Sharing out the kinetic energy in LiHeH₄⁸⁺ as a piece of the face-centred cubic lattice

Nuclei 1–6, of charges 2, 1, 1, 1, 1, 3, are fixed at (0,0,0), (0,1,1), (1,0,1), (1,1,0), (1,1,2) and (2,2,2), in units of 0.8/√2. An electron in ℝ³, at distances r₁, …, r₆ from them, has H = −½Δ − 2/r₁ − 1/r₂ − 1/r₃ − 1/r₄ − 1/r₅ − 3/r₆ in atomic units. How well do fragments of fewer than 6 nuclei bound its ground energy E from below?

Bounds are rounded outwards (lower ones down, upper ones up). Gaps, and the percentages of them closed, come from the printed bounds.

The point group Cs makes the sites within {2,3} equivalent. The distances are
site | to 1 | to 2 | to 3 | to 4 | to 5 | to 6
1 | 0 | 0.8 | 0.8 | 0.8 | 1.39 | 1.96
2 | 0.8 | 0 | 0.8 | 0.8 | 0.8 | 1.39
4 | 0.8 | 0.8 | 0.8 | 0 | 1.13 | 1.39
5 | 1.39 | 0.8 | 0.8 | 1.13 | 0 | 0.8
6 | 1.96 | 1.39 | 1.39 | 1.39 | 0.8 | 0

If H is an average of Hamiltonians with charges on fewer sites, E is at least the average of their ground energies, since H's ground state is a trial state for each of these fragments. If each fragment's weight is shared among its images under Cs, it's enough to match the total charges 2 on {1}, 2 on {2,3}, 1 on {4}, 1 on {5} and 3 on {6}. Single atoms do best with charge 9 each and the weights 2/9, 2/9, 1/9, 1/9 and 1/3, which gives E ≥ −40.5. For more sites, a search with linear programs picks weights, and charges in steps of 0.5. Beyond pairs it skips some sets of sites, favouring the most spread out. Pairs are certified in spheroidal coordinates, larger fragments by Birman–Schwinger.

With nearest-neighbour pairs:
−½Δ − 5.5/r₁ − 5.5/r₂ (sites 0.8 apart) ≥ −23.10, weight 2/11
−½Δ − 5.5/r₁ − 5.5/r₄ (sites 0.8 apart) ≥ −23.10, weight 2/11
−½Δ − 5.5/r₂ − 5.5/r₃ (sites 0.8 apart) ≥ −23.10, weight 1/11
−½Δ − 1.5/r₅ − 5.5/r₆ (sites 0.8 apart) ≥ −17.02, weight 2/11
−½Δ − 2/r₅ − 5.5/r₆ ≥ −17.66, weight 4/11
The charges add up: (2/11)(5.5) + (2/11)(5.5) = 2 on {1}; (2/11)(5.5) + (1/11)(11) = 2 on {2,3}; (2/11)(5.5) = 1 on {4}; (2/11)(1.5) + (4/11)(2) = 1 on {5}; (2/11)(5.5) + (4/11)(5.5) = 3 on {6}. So E ≥ −(2/11)(23.10) − (2/11)(23.10) − (1/11)(23.10) − (2/11)(17.02) − (4/11)(17.66) ≥ −20.02.

With all pairs:
−½Δ − 4.5/r₁ − 4.5/r₆ (sites 1.96 apart) ≥ −12.45, weight 4/9
−½Δ − 4.5/r₂ − 4.5/r₃ (sites 0.8 apart) ≥ −16.92, weight 1/9
−½Δ − 4.5/r₂ − 4.5/r₆ (sites 1.39 apart) ≥ −13.58, weight 2/9
−½Δ − 4.5/r₄ − 4.5/r₅ (sites 1.13 apart) ≥ −14.57, weight 2/9
The charges add up: (4/9)(4.5) = 2 on {1}; (1/9)(9) + (2/9)(4.5) = 2 on {2,3}; (2/9)(4.5) = 1 on {4}; (2/9)(4.5) = 1 on {5}; (4/9)(4.5) + (2/9)(4.5) = 3 on {6}. So E ≥ −(4/9)(12.45) − (1/9)(16.92) − (2/9)(13.58) − (2/9)(14.57) ≥ −13.67.

With triples:
−½Δ − 3/r₁ − 2.5/r₂ − 3.5/r₆ (sites 0.8, 1.96, 1.39 apart) ≥ −10.24, weight 15/56
−½Δ − 3/r₁ − 2.5/r₄ − 3.5/r₅ (sites 0.8, 1.39, 1.13 apart) ≥ −11.30, weight 3/28
−½Δ − 3.5/r₁ − 2.5/r₅ − 3/r₆ (sites 1.39, 1.96, 0.8 apart) ≥ −10.24, weight 1/4
−½Δ − 2.5/r₂ − 3/r₃ − 3.5/r₆ (sites 0.8, 1.39, 1.39 apart) ≥ −10.91, weight 23/280
−½Δ − 3/r₂ − 2.5/r₄ − 3.5/r₆ (sites 0.8, 1.39, 1.39 apart) ≥ −10.91, weight 41/140
The charges add up: (15/56)(3) + (3/28)(3) + (1/4)(3.5) = 2 on {1}; (15/56)(2.5) + (23/280)(5.5) + (41/140)(3) = 2 on {2,3}; (3/28)(2.5) + (41/140)(2.5) = 1 on {4}; (3/28)(3.5) + (1/4)(2.5) = 1 on {5}; (15/56)(3.5) + (1/4)(3) + (23/280)(3.5) + (41/140)(3.5) = 3 on {6}. So E ≥ −(15/56)(10.24) − (3/28)(11.30) − (1/4)(10.24) − (23/280)(10.91) − (41/140)(10.91) ≥ −10.61.

With quadruples:
−½Δ − 1/r₁ − 2/r₂ − 2/r₃ − 3/r₆ (sites 0.8, 0.8, 1.96, 0.8, 1.39, 1.39 apart) ≥ −8.63, weight 1/9
−½Δ − 1.5/r₁ − 1.5/r₂ − 2/r₃ − 3/r₆ ≥ −8.44, weight 4/9
−½Δ − 2.5/r₁ − 2.5/r₄ − 2/r₅ − 3/r₆ (sites 0.8, 1.39, 1.96, 1.13, 1.39, 0.8 apart) ≥ −11.05, weight 2/9
−½Δ − 3/r₁ − 2/r₄ − 2.5/r₅ − 3/r₆ ≥ −11.75, weight 2/9
The charges add up: (1/9)(1) + (4/9)(1.5) + (2/9)(2.5) + (2/9)(3) = 2 on {1}; (1/9)(4) + (4/9)(3.5) = 2 on {2,3}; (2/9)(2.5) + (2/9)(2) = 1 on {4}; (2/9)(2) + (2/9)(2.5) = 1 on {5}; (1/9)(3) + (4/9)(3) + (2/9)(3) + (2/9)(3) = 3 on {6}. So E ≥ −(1/9)(8.63) − (4/9)(8.44) − (2/9)(11.05) − (2/9)(11.75) ≥ −9.78.

All 6 nuclei together, with 10 Sturmian shells each, give −9.504 ≤ E ≤ −9.426 in 2.6 s. Gaps are measured from −9.426.
fragments | site sets tried | lower | gap/(−E) | previous gap closed | added time
atoms | 5 | −40.5 | 330% | – | –
nearest-neighbour pairs | 6 | −20.02 | 112% | 66% | 0.7 s
all pairs | 11 | −13.67 | 45% | 60% | 0.4 s
triples | 9 | −10.61 | 13% | 72% | 12 s
quadruples | 7 | −9.78 | 3.8% | 70% | 37 s

By weight, the chosen pairs are 1.52 apart, against 1.06 over all 15 pairs. Searching again without one pair and its equivalents takes −13.67 to −15.49 for {1,6}, −14.20 for {2,6}, −13.70 for {4,5} and −13.69 for {2,3}. The pair bound lets each fragment choose its own state, with these uncertified moments:
state | ⟨−½Δ⟩ | ⟨1/r⟩ at 1 | ⟨1/r⟩ at 2,3 | ⟨1/r⟩ at 4 | ⟨1/r⟩ at 5 | ⟨1/r⟩ at 6
{1,6}, charges 4.5, 4.5 | 9.97 | 2.49 | – | – | – | 2.49
{2,3}, charges 4.5, 4.5 | 9.03 | – | 2.88 | – | – | –
{2,6}, charges 4.5, 4.5 | 9.37 | – | 2.55 | – | – | 2.55
{4,5}, charges 4.5, 4.5 | 8.97 | – | – | 2.61 | 2.61 | –
all 6 | 3.2 | 0.889 | 1.17 | 1.09 | 1.50 | 1.99
On average they pay 9.51 of kinetic energy for 23.2 of attraction, where the real state pays 3.2 for 12.6.

The nuclei repel by at least 29.38, so the −20.02 from nearest-neighbour pairs, unlike the atoms' bound, puts this geometry above −4.5, the energy of Li²⁺ and 5 distant bare nuclei.